A sum of squares for an Anderson impurity model on a graph of five sites and five bonds

The operator cᵢσ removes an electron of spin σ, with nᵢσ = c†ᵢσcᵢσ and nᵢ = nᵢ↑ + nᵢ↓. Summing over both spins, over all sites and over the bonds 1–2, 1–3, 2–4, 3–4, 4–5, H = −Σ t(c†ᵢσcⱼσ + h.c.) + Σ U nᵢ↑nᵢ↓ + Σ ε nᵢ. There are N particles. Enclose the lowest eigenvalue E₀ for
  (a) t = 3 on 1–2, 1–3 and 1 elsewhere; U = 4 on site 1 and 0 elsewhere; ε = −1 on site 1 and 0 elsewhere; N = 2
  (b) t = 2 on 1–2, 1–3 and 1 elsewhere; U = 8 on site 1 and 0 elsewhere; ε = −6 on site 1 and 0 elsewhere; N = 4

Bounds are rounded outwards (lower ones down, upper ones up). Unless stated otherwise, percentages come from the rounded numbers as printed.

(a) The aim is to write the energy as a constant plus squares A†A, whose means cannot be negative. H is unchanged by complex conjugation, ↑ ↔ ↓ and the site permutation (2 3). Average the ground state over the group that these generate, and write ≃ between operators that then have equal means. Then H ≃ −2n₁↑ − 24c†₁↑c₂↑ − 8c†₂↑c₄↑ − 4c†₄↑c₅↑ + 4n₁↑n₁↓. Take
  A₁ = 3n₂↑ − 5c†₂↑c₄↑ (a G condition, as squares of one-body operators are called)
    A₁†A₁ = 9n₂↑ + 25n₄↑ − 25n₂↑n₄↑ − (15c†₂↑c₄↑ + h.c.) ≃ 9n₂↑ + 25n₄↑ − 30c†₂↑c₄↑ − 25n₂↑n₄↑
  A₂ = 4n₅↑ − c†₅↑c₄↑ (a G condition)
    A₂†A₂ = n₄↑ + 16n₅↑ − n₄↑n₅↑ − (4c†₄↑c₅↑ + h.c.) ≃ n₄↑ + 16n₅↑ − 8c†₄↑c₅↑ − n₄↑n₅↑
  A₃ = 4 − 2n₁↑ − 9n₁↓ + 6n₂↓ − 6n₃↓ + 8c†₁↓c₂↓ − 8c†₂↓c₁↓ (a G condition)
    A₃†A₃ = 16 − 12n₁↑ + 73n₁↓ + 148n₂↓ − 12n₃↓ + 36n₁↑n₁↓ − 24n₁↑n₂↓ + 24n₁↑n₃↓ − 236n₁↓n₂↓ + 108n₁↓n₃↓ − 72n₂↓n₃↓ − (120c†₁↓c₂↓ + h.c.) ≃ 16 + 61n₁↑ + 136n₂↑ − 240c†₁↑c₂↑ + 36n₁↑n₁↓ − 128n₁↑n₂↑ − 72n₂↑n₃↑
  (Σn − 2) ≃ −2 + 2n₁↑ + 4n₂↑ + 2n₄↑ + 2n₅↑, whose mean is 0
Let W = 8A₁†A₁ + 15A₂†A₂ + 3A₃†A₃ − 120(Σn − 2), and compare it with the energy term by term:
operator | coefficient in W | in 30H
c†₁↑c₂↑ | 3·(−240) = −720 | −720
c†₂↑c₄↑ | 8·(−30) = −240 | −240
c†₄↑c₅↑ | 15·(−8) = −120 | −120
n₁↑n₁↓ | 3·36 = 108 | 120
n₁↑ | 3·61 − 120·2 = −57 | −60
n₂↑ | 8·9 + 3·136 − 120·4 = 0 | 0
n₄↑ | 8·25 + 15 − 120·2 = −25 | 0
n₂↑n₄↑ | 8·(−25) = −200 | 0
n₅↑ | 15·16 − 120·2 = 0 | 0
n₄↑n₅↑ | 15·(−1) = −15 | 0
n₁↑n₂↑ | 3·(−128) = −384 | 0
n₂↑n₃↑ | 3·(−72) = −216 | 0
1 | 3·16 − 120·(−2) = 288 | 0
So 30H ≃ W − 288 − 3n₁↑ + 25n₄↑ + 12n₁↑n₁↓ + 384n₁↑n₂↑ + 216n₂↑n₃↑ + 200n₂↑n₄↑ + 15n₄↑n₅↑. As ⟨W⟩ ≥ 0 and products of n's have means in [0, 1] and the other terms in [−½, ½], E₀ ≥ (−288 − 3)/30 = −97/10 = −9.7.

For an upper bound, fill the orbital (4, 3, 3, 1, 0) with both spins. Then γᵢⱼ = ⟨c†ᵢcⱼ⟩ for one spin is the sum of vᵢvⱼ/|v|² over the orbitals v, so γ₁₁ = 16/35, γ₂₂ = γ₃₃ = 9/35, γ₄₄ = 1/35, γ₅₅ = γ₄₅ = 0, γ₁₂ = γ₁₃ = 12/35, γ₂₄ = γ₃₄ = 3/35. By Wick's theorem, ⟨nᵢnⱼ⟩ = γᵢᵢγⱼⱼ − γᵢⱼ², without the last term for opposite spins, so ⟨n₁↑n₁↓⟩ = 256/1225. This gives −24·(12/35) − 8·(3/35) = −312/35 from the hopping, 4·(256/1225) = 1024/1225 from the interaction and −2·(16/35) = −32/35 from the site terms. So ⟨H⟩ ≤ −8.9926.

Hence −9.7 ≤ E₀ ≤ −8.9926, a gap of 7.9% of the energy that the trial state gains by hopping (8.914). Numerically (uncertified) E₀ ≈ −9.1560, so the lower bound has 77% of the slack. Of the unrounded lower bound's slack in the ground state, in shares rounded to add up, the squares in turn hold 3%, under 1%, 66%, and the leftover terms 31%.

(b) Average as before. Then H ≃ −12n₁↑ − 16c†₁↑c₂↑ − 8c†₂↑c₄↑ − 4c†₄↑c₅↑ + 8n₁↑n₁↓. Take
  A₁ = 5c₁↑ − 10c₂↑ − 3c₃↑ + 4c₄↑ − c₅↑ + 4n₁↓c₁↑
    A₁†A₁ = 25n₁↑ + 100n₂↑ + 9n₃↑ + 16n₄↑ + n₅↑ + 56n₁↑n₁↓ − (50c†₁↑c₂↑ + 15c†₁↑c₃↑ − 20c†₁↑c₄↑ + 5c†₁↑c₅↑ − 30c†₂↑c₃↑ + 40c†₂↑c₄↑ − 10c†₂↑c₅↑ + 12c†₃↑c₄↑ − 3c†₃↑c₅↑ + 4c†₄↑c₅↑ + 40n₁↓c†₁↑c₂↑ + 12n₁↓c†₁↑c₃↑ − 16n₁↓c†₁↑c₄↑ + 4n₁↓c†₁↑c₅↑ + h.c.) ≃ 25n₁↑ + 109n₂↑ + 16n₄↑ + n₅↑ − 130c†₁↑c₂↑ + 40c†₁↑c₄↑ − 10c†₁↑c₅↑ + 60c†₂↑c₃↑ − 104c†₂↑c₄↑ + 26c†₂↑c₅↑ − 8c†₄↑c₅↑ + 56n₁↑n₁↓ − 104n₁↑c†₁↓c₂↓ + 32n₁↑c†₁↓c₄↓ − 8n₁↑c†₁↓c₅↓
  A₂ = 2c₄↑ − 2c₅↑ − n₁↓c₁↑
    A₂†A₂ = 4n₄↑ + 4n₅↑ + n₁↑n₁↓ − (4c†₄↑c₅↑ + 2n₁↓c†₁↑c₄↑ − 2n₁↓c†₁↑c₅↑ + h.c.) ≃ 4n₄↑ + 4n₅↑ − 8c†₄↑c₅↑ + n₁↑n₁↓ − 4n₁↑c†₁↓c₄↓ + 4n₁↑c†₁↓c₅↓
  A₃ = 6c†₁↑ + 6c†₂↑ + 6c†₃↑ + 7c†₄↑ + 4c†₅↑
    A₃†A₃ = 173 − 36n₁↑ − 36n₂↑ − 36n₃↑ − 49n₄↑ − 16n₅↑ − (36c†₁↑c₂↑ + 36c†₁↑c₃↑ + 42c†₁↑c₄↑ + 24c†₁↑c₅↑ + 36c†₂↑c₃↑ + 42c†₂↑c₄↑ + 24c†₂↑c₅↑ + 42c†₃↑c₄↑ + 24c†₃↑c₅↑ + 28c†₄↑c₅↑ + h.c.) ≃ 173 − 36n₁↑ − 72n₂↑ − 49n₄↑ − 16n₅↑ − 144c†₁↑c₂↑ − 84c†₁↑c₄↑ − 48c†₁↑c₅↑ − 72c†₂↑c₃↑ − 168c†₂↑c₄↑ − 96c†₂↑c₅↑ − 56c†₄↑c₅↑
  A₄ = 17c†₁↑ + 5c†₂↑ + 5c†₃↑ − 2c†₅↑ − 11n₁↓c†₁↑
    A₄†A₄ = 343 − 289n₁↑ − 253n₁↓ − 25n₂↑ − 25n₃↑ − 4n₅↑ + 253n₁↑n₁↓ − (85c†₁↑c₂↑ + 85c†₁↑c₃↑ − 34c†₁↑c₅↑ + 25c†₂↑c₃↑ − 10c†₂↑c₅↑ − 10c†₃↑c₅↑ − 55n₁↓c†₁↑c₂↑ − 55n₁↓c†₁↑c₃↑ + 22n₁↓c†₁↑c₅↑ + h.c.) ≃ 343 − 542n₁↑ − 50n₂↑ − 4n₅↑ − 340c†₁↑c₂↑ + 68c†₁↑c₅↑ − 50c†₂↑c₃↑ + 40c†₂↑c₅↑ + 253n₁↑n₁↓ + 220n₁↑c†₁↓c₂↓ − 44n₁↑c†₁↓c₅↓
  (Σn − 4) ≃ −4 + 2n₁↑ + 4n₂↑ + 2n₄↑ + 2n₅↑, whose mean is 0
Let W = 2A₁†A₁ + 15A₂†A₂ + A₃†A₃ + A₄†A₄ − 24(Σn − 4):
operator | in W | in 48H
c†₁↑c₂↑ | 2·(−130) − 144 − 340 = −744 | −768
c†₂↑c₄↑ | 2·(−104) − 168 = −376 | −384
c†₄↑c₅↑ | 2·(−8) + 15·(−8) − 56 = −192 | −192
n₁↑n₁↓ | 2·56 + 15 + 253 = 380 | 384
n₁↑ | 2·25 − 36 − 542 − 24·2 = −576 | −576
c†₁↑c₄↑ | 2·40 − 84 = −4 | 0
c†₁↑c₅↑ | 2·(−10) − 48 + 68 = 0 | 0
n₂↑ | 2·109 − 72 − 50 − 24·4 = 0 | 0
c†₂↑c₃↑ | 2·60 − 72 − 50 = −2 | 0
c†₂↑c₅↑ | 2·26 − 96 + 40 = −4 | 0
n₁↑c†₁↓c₂↓ | 2·(−104) + 220 = 12 | 0
n₄↑ | 2·16 + 15·4 − 49 − 24·2 = −5 | 0
n₁↑c†₁↓c₄↓ | 2·32 + 15·(−4) = 4 | 0
n₅↑ | 2 + 15·4 − 16 − 4 − 24·2 = −6 | 0
n₁↑c†₁↓c₅↓ | 2·(−8) + 15·4 − 44 = 0 | 0
1 | 173 + 343 − 24·(−4) = 612 | 0
So 48H ≃ W − 612 + 5n₄↑ + 6n₅↑ − 24c†₁↑c₂↑ + 4c†₁↑c₄↑ + 2c†₂↑c₃↑ − 8c†₂↑c₄↑ + 4c†₂↑c₅↑ + 4n₁↑n₁↓ − 12n₁↑c†₁↓c₂↓ − 4n₁↑c†₁↓c₄↓. Thus E₀ ≥ (−612 − 12 − 2 − 1 − 4 − 2 − 6 − 2)/48 = −641/48 ≥ −13.3542.

For an upper bound, fill the orthogonal orbitals (1, 1, 1, 2, 2) and (2, 1, 1, −1, −1) with both spins. Then γ₁₁ = 13/22, γ₂₂ = γ₃₃ = 19/88, γ₄₄ = γ₅₅ = γ₄₅ = 43/88, γ₁₂ = γ₁₃ = 15/44, γ₂₄ = γ₃₄ = 5/88. By Wick's theorem, ⟨n₁↑n₁↓⟩ = 169/484. This gives −16·(15/44) − 8·(5/88) − 4·(43/88) = −173/22 from the hopping, 8·(169/484) = 338/121 from the interaction and −12·(13/22) = −78/11 from the site terms. So ⟨H⟩ = −2943/242 ≤ −12.1611.

Hence −13.3542 ≤ E₀ ≤ −12.1611, a gap of 15% of the energy that the trial state gains by hopping (7.864). Numerically E₀ ≈ −12.7196, so the lower bound has 53% of the slack. The squares hold 2%, 3%, 8%, 4%, and the leftover terms 83%.